Ising model on the bcc lattice, with J₁, J₃, Y and h

The infinite bcc lattice consists of the integer points (x, y, z) with all three coordinates even or all odd, with metric R² = x² + y² + z². Each site has a spin σ = ±1, and H = Σ J σᵢσⱼ + Σ Y σᵢσⱼσₖσₗ − Σ h σᵢ, counting each pair once, with couplings labelled by symmetry class. Y acts on every image of the tetrahedron (0,0,0), (2,0,0), (1,−1,1), (1,1,1) (6 per site).

class | R² | example | pairs per site
1 | 3 | (0,0,0) to (1,1,1) | 4
3 | 8 | (0,0,0) to (2,2,0) | 6

Bound the ground-state energy per site, E₀, for (J₁, J₃, Y, h) = (12, 8, −3, 4), (8, 4, −1, 40), (8, 4, 1, 103), (20, 11, 4, 168) and (4, 4, 2, 39).

With spatial averages M = ⟨σ⟩, C = ⟨σᵢσⱼ⟩ and U = ⟨σᵢσⱼσₖσₗ⟩, the energy per site is E = 4J₁C₁ + 6J₃C₃ + 6YU − hM. An inequality that holds in every state of a small cluster can be averaged over all the cluster's symmetry images. That makes it a linear constraint on these moments in any configuration, periodic or not. Below, a, b, c, … are the values on a cluster's sites, in order, and brackets give the classes of their pairs. Each step adds a constraint that the last optimum violates, and minimizes E again. The steps were picked from a wider search, with the final certificate known.

For (12, 8, −3, 4), E = −4M + 48C₁ + 48C₃ − 18U. Term by term, E ≥ −118 at the moments (M, C₁, C₃, U) = (1, −1, −1, 1).
On the pair a (0,0,0), b (2,2,0) [in class 3], L₁ = ⟨(1−a)(1−b)⟩ = 1 − 2M + C₃ ≥ 0. It was −2 at the last optimum; now linear programming gives E ≥ −114 at (0, −1, −1, 1).
On the triangle a (0,0,0), b (2,2,0), c (1,1,1) [ac, bc in class 1; ab in 3], ⟨(a+b+c)²⟩ = 3 + 4C₁ + 2C₃ ≥ 1, as the sum is odd, so L₂ = 1 + 2C₁ + C₃ ≥ 0. It was −2; now E ≥ −66 at (0, 0, −1, 1).
On (2,0,0), (0,2,0), (0,0,2) [all pairs in class 3], (a+b+c)² ≥ 1 gives L₃ = 1 + 3C₃ ≥ 0. It was −2; now E ≥ −154/3 at (1/3, −1/3, −1/3, 1).
On the regular tetrahedron a (0,0,0), b (2,2,0), c (2,0,2), d (0,2,2) [all pairs in class 3], ⟨(a+b+c+d−1)²⟩ = 5 − 8M + 12C₃ ≥ 1, so L₄ = 1 − 2M + 3C₃ ≥ 0. It was −2/3; now E ≥ −50 at (0, −1/3, −1/3, 1).
On the centred tetrahedron a (0,0,0), b (2,2,0), c (1,1,1), d (2,0,2), e (0,2,2) [ac, bc, cd, ce in 1; ab, ad, ae, bd, be, de in 3], ⟨(a+b+c+d+e)²⟩ = 5 + 8C₁ + 12C₃ ≥ 1, so L₅ = 1 + 2C₁ + 3C₃ ≥ 0. It was −2/3; now E ≥ −44 at (1/2, −1/2, 0, 1).
On the sites of L₅, ⟨(a+b+2c+d+e−1)²⟩ = 9 − 12M + 16C₁ + 12C₃ ≥ 1, so L₆ = 2 − 3M + 4C₁ + 3C₃ ≥ 0. It was −3/2; now E ≥ −42 at (0, −1/2, 0, 1).
On a (0,0,0), b (2,0,0), c (0,2,0), d (1,−1,1), e (−1,1,1), f (1,1,1), g (0,0,2), add these lines, whose means follow the arrows:
  3(bd + bf + ce + cf + dg + eg) + 2fg − 4af → 16C₁
  6(bg + cg) + 4bc → 16C₃
  2ag − (ab + ac) → 0, in a further class 2, with R² = 4
  −3(abdf + acef + adfg + aefg) → −12U
Over 2⁷ states the least sum is −12, so L₇ = 3 + 4C₁ + 4C₃ − 3U ≥ 0. It was −2; now E ≥ −30 at (0, −1/2, 0, 1/3).
The certificate is E + 30 = 4L₂ + (16/3)L₅ + (4/3)L₆ + 6L₇, in which no term is negative. From above, a search of periodic cells suggests σ = −1 only where 3x − z ≡ 0, 2 mod 8 (4-site cell). Per cell 12 of 16 and 12 of 24 pairs are antiparallel, which matches the optimum, so E₀ = −30.
Relative to the ordering energy (a uniformly random configuration’s energy minus this one’s), 30, the gap went 293%, 280%, 120%, 71%, 67%, 47%, 40%, 0, and dropping one constraint reopens it to 8.9% (L₂), 12% (L₅), 6.7% (L₆) or 40% (L₇). For general couplings the multipliers are (6J₁ − 6J₃ + 4Y − h)/2 on L₂, (18J₃ + 12Y − 6J₁ − h)/6 on L₅, h/3 on L₆ and −2Y on L₇. Varying h alone, the proof holds for 0 ≤ h ≤ 12.

For (8, 4, −1, 40), E = −40M + 32C₁ + 24C₃ − 6U. With L₁ to L₇, E ≥ −38 at (1, −1/2, 1, 1).
On (0,0,0), (1,1,1) [in class 1], L₈ = ⟨(1−a)(1−b)⟩ = 1 − 2M + C₁ ≥ 0. It was −3/2; now E ≥ −82/3 at (3/7, −1/7, −1/21, 47/63).
On the tetrahedron a (2,0,0), b (0,2,0), c (1,1,1), d (0,0,2) [ac, bc, cd in 1; ab, ad, bd in 3], ⟨(a+b+c+d−1)²⟩ = 5 − 8M + 6C₁ + 6C₃ ≥ 1, so L₉ = 2 − 4M + 3C₁ + 3C₃ ≥ 0. It was −2/7; now E ≥ −26 at (1/2, 0, 0, 1).
On a (1,1,−1), b (0,0,0), c (2,0,0), d (0,2,0), e (1,−1,1), f (−1,1,1), g (1,1,1), k (0,0,2), add:
  −2(a + b + c + d + e + f + g + k) → −16M
  2(ab + be + bf + cg + dg + gk) + ac + ad + ce + df + ek + fk − 2bg → 16C₁
  2(ae + af + cd + ck + dk + ef) → 12C₃
  −(abcg + abdg + bceg + bdfg + begk + bfgk) → −6U
Over 2⁸ states the least sum is −10, so L₁₀ = 5 − 8M + 8C₁ + 6C₃ − 3U ≥ 0. It was −2; now E ≥ −22 at (1/2, 0, 0, 1/3).
The certificate is E + 22 = 4L₈ + 4L₉ + 2L₁₀. Take σ = −1 only where z ≡ 0 mod 3 (3-site cell, C11b order). Per cell 8 of 12 and 8 of 18 pairs are antiparallel, and the moments are (1/3, −1/3, 1/9, 1/9), so E₀ = −22.
Relative to the ordering energy, 22, the gap went 73%, 24%, 18%, 0, and dropping one constraint reopens it to 24% (L₈), 5.2% (L₉) or 18% (L₁₀). The simpler choice of σ = −1 only where x ≡ 0 mod 2 (2-site cell, B2 order) has moments (0, −1, 1, 1), so the certificate's nonzero term is L₉ = 2, and it lies 4·2 = 8 above the lower bound.

For (8, 4, 1, 103), E = −103M + 32C₁ + 24C₃ + 6U. With L₁ to L₁₀, E ≥ −115/2 at (1/2, 0, 0, −1).
On the sites of L₅, ⟨(a+b+c+d+e−2)²⟩ = 9 − 20M + 8C₁ + 12C₃ ≥ 1, so L₁₁ = 2 − 5M + 2C₁ + 3C₃ ≥ 0. It was −1/2; now E ≥ −283/5 at (3/5, 1/5, 1/5, −1).
On the tetrahedron a (0,0,0), b (2,0,0), c (1,−1,1), d (1,1,1), add:
  −(ac + ad + bc + bd) → −4C₁
  2abcd → 2U
Over 2⁴ states the least sum is −2, so L₁₂ = 1 − 2C₁ + U ≥ 0. It was −2/5; now E ≥ −271/5 at (3/5, 1/5, 1/5, −3/5).
On a (1,1,−1), b (0,0,0), c (2,0,0), d (0,2,0), e (1,−1,1), f (−1,1,1), g (1,1,1), k (0,0,2), l (2,2,2), add:
  2l − 6(c + d + k) − 8(a + e + f) → −40M
  ac + ad + ce + df + ek + fk − 2bg → 4C₁
  4(ae + af + ef) + 2(cd + ck + dk) → 18C₃
  2(ak + cf + de) − 2(al + el + fl) → 0, in a further class 4, with R² = 11
  abcg + abdg + bceg + bdfg + begk + bfgk → 6U
Over 2⁹ states the least sum is −20, so L₁₃ = 10 − 20M + 2C₁ + 9C₃ + 3U ≥ 0. It was −8/5; now E ≥ −51 at (3/5, 1/5, 1/5, −1/15).
The certificate is E + 51 = 3L₁ + 26L₈ + L₁₁ + 2L₁₃. Take σ = −1 only where 2x + z ≡ 0 mod 5 (5-site cell). Per cell 8 of 20 and 12 of 30 pairs are antiparallel, which matches the optimum, so E₀ = −51.
Relative to the ordering energy, 51, the gap went 13%, 11%, 6.3%, 0, and dropping one constraint reopens it to 2.4% (L₁), 55% (L₈), 0.98% (L₁₁) or 6.3% (L₁₃). As C₃ = 1/5 − (1/5)L₁ − (4/5)L₈ + (2/5)L₁₁, any configuration within ε of E₀ has 1/5 − (1/15)ε ≤ C₃ ≤ 1/5 + (2/5)ε.

For (20, 11, 4, 168), E = −168M + 80C₁ + 66C₃ + 24U. With L₁ to L₁₃, E ≥ −298/3 at (1/3, −1/3, 1/9, −1).
On the octahedron a (1,1,−1), b (0,0,0), c (2,0,0), d (0,2,0), e (2,2,0), f (1,1,1), add:
  −8(a + f) − 16(b + c + d + e) → −80M
  4(ab + ac + ad + ae + bf + cf + df + ef) → 32C₁
  8(be + cd) → 16C₃
  3(bc + bd + ce + de) − 12af → 0, in class 2
  5(abcf + abdf + acef + adef) → 20U
Over 2⁶ states the least sum is −44, so L₁₄ = 11 − 20M + 8C₁ + 4C₃ + 5U ≥ 0. It was −26/9; now E ≥ −1282/15 at (1/3, −1/3, 1/9, −19/45).
On a (−1,−1,−1), b (1,1,−1), c (0,0,0), d (2,0,0), e (0,2,0), f (1,−1,1), g (−1,1,1), k (1,1,1), l (0,0,2), m (2,2,2), add:
  −4(a + b + c + d + e + f + g + k + l + m) → −40M
  2(ac + bc + cf + cg + ck + dk + ek + kl + km) + bd + be + df + eg + fl + gl → 24C₁
  2(ab + af + ag + bf + bg + de + dl + dm + el + em + fg + lm) → 24C₃
  bcdk + bcek + cdfk + cegk + cfkl + cgkl → 6U
Over 2¹⁰ states the least sum is −18, so L₁₅ = 9 − 20M + 12C₁ + 12C₃ + 3U ≥ 0. It was −8/5; now E ≥ −81 at (1/2, 0, 1/6, −1/3).
The certificate is E + 81 = (49/6)L₈ + (20/3)L₁₁ + (25/8)L₁₄ + (67/24)L₁₅. Take σ = −1 only where 3x − z ≡ 0 mod 8 (4-site cell). Per cell 8 of 16 and 10 of 24 pairs are antiparallel, which matches the optimum, so E₀ = −81.
Relative to the ordering energy, 81, the gap went 23%, 5.5%, 0, and dropping one constraint reopens it to 4.7% (L₈), 0.69% (L₁₁), 6.2% (L₁₄) or 5.5% (L₁₅). The simpler choice of σ = −1 only where z ≡ 0 mod 3 (3-site cell, C11b order) has moments (1/3, −1/3, 1/9, 1/9), so the certificate's nonzero term is L₁₄ = 8/3, and it lies (25/8)·(8/3) = 25/3 above the lower bound.

For (4, 4, 2, 39), E = −39M + 16C₁ + 24C₃ + 12U. With L₁ to L₁₅, E ≥ −143/6 at (1/6, 0, −2/9, −1).
On a (0,0,0), b (2,0,0), c (0,2,0), d (2,2,0), e (1,−1,1), f (−1,1,1), g (1,1,1), k (3,1,1), l (1,3,1), m (0,0,2), o (2,0,2), p (0,2,2), r (2,2,2), add:
  −2(e + f + k + l) − 6(a + b + c + d + m + o + p + r) − 8g → −64M
  2(ag + bg + cg + dg + gm + go + gp + gr) → 16C₁
  2(ad + ao + ap + bc + bm + br + cm + cr + do + dp + ef + ek + fl + kl + mr + op) → 32C₃
  ab + ac + bd + cd + mo + mp + or + pr − 2(eg + fg + gk + gl) → 0, in class 2
  abeg + acfg + aegm + afgm + bdgk + bego + bgko + cdgl + cfgp + cglp + dgkr + dglr + egmo + fgmp + gkor + glpr → 16U
Over 2¹³ states the least sum is −32, so L₁₆ = 2 − 4M + C₁ + 2C₃ + U ≥ 0. It was −1/9; now E ≥ −701/30 at (1/10, −1/15, −4/15, −1).
On a (1,−1,−1), b (−1,1,−1), c (1,1,−1), d (0,0,0), e (2,0,0), f (0,2,0), g (2,2,0), k (−1,−1,1), l (1,−1,1), m (−1,1,1), o (1,1,1), p (0,0,2), r (2,0,2), s (0,2,2), add:
  −3(a + b + g + k + r + s) − 5(d + o) → −28M
  2do + ad + bd + dk + go + or + os → 8C₁
  2(ao + bo + dg + dr + ds + ko) + ab + ak + bk + cl + cm + ef + ep + fp + gr + gs + lm + rs → 24C₃
  2(cdeo + cdfo + delo + dfmo + dlop + dmop) + acde + adel + bcdf + bdfm + cego + cfgo + dklp + dkmp + elor + fmos + lopr + mops → 24U
Over 2¹⁴ states the least sum is −20, so L₁₇ = 5 − 7M + 2C₁ + 6C₃ + 6U ≥ 0. It was −103/30; now E ≥ −701/35 at (3/7, 1/35, 1/35, −13/35).
The certificate is E + 701/35 = (18/35)L₁₁ + (4/5)L₁₅ + (114/35)L₁₆ + (37/35)L₁₇. Take σ = −1 only where 2x + z ≡ 0, 1 mod 6 (6-site cell). Per cell 12 of 24 and 20 of 36 pairs are antiparallel, and the moments are (1/3, 0, −1/9, −1/3), so −701/35 ≤ E₀ ≤ −59/3. The gap, (114/35)·(1/9) = 38/105, comes from L₁₆ = 1/9. The search did not close it.
Relative to the ordering energy, 59/3, the gap went 21%, 19%, 1.8%, and dropping one constraint widens it to 2.0% (L₁₁), 6.6% (L₁₅), 3.1% (L₁₆) or 19% (L₁₇). The simpler choice of σ = −1 only where 3x − z ≡ 0 mod 8 (4-site cell) has moments (1/2, 0, 1/6, −1/3), so the certificate's nonzero term is L₁₇ = 1/2, and it lies (37/35)·(1/2) = 37/70 above the lower bound.

The searches whose results were kept took 4 s.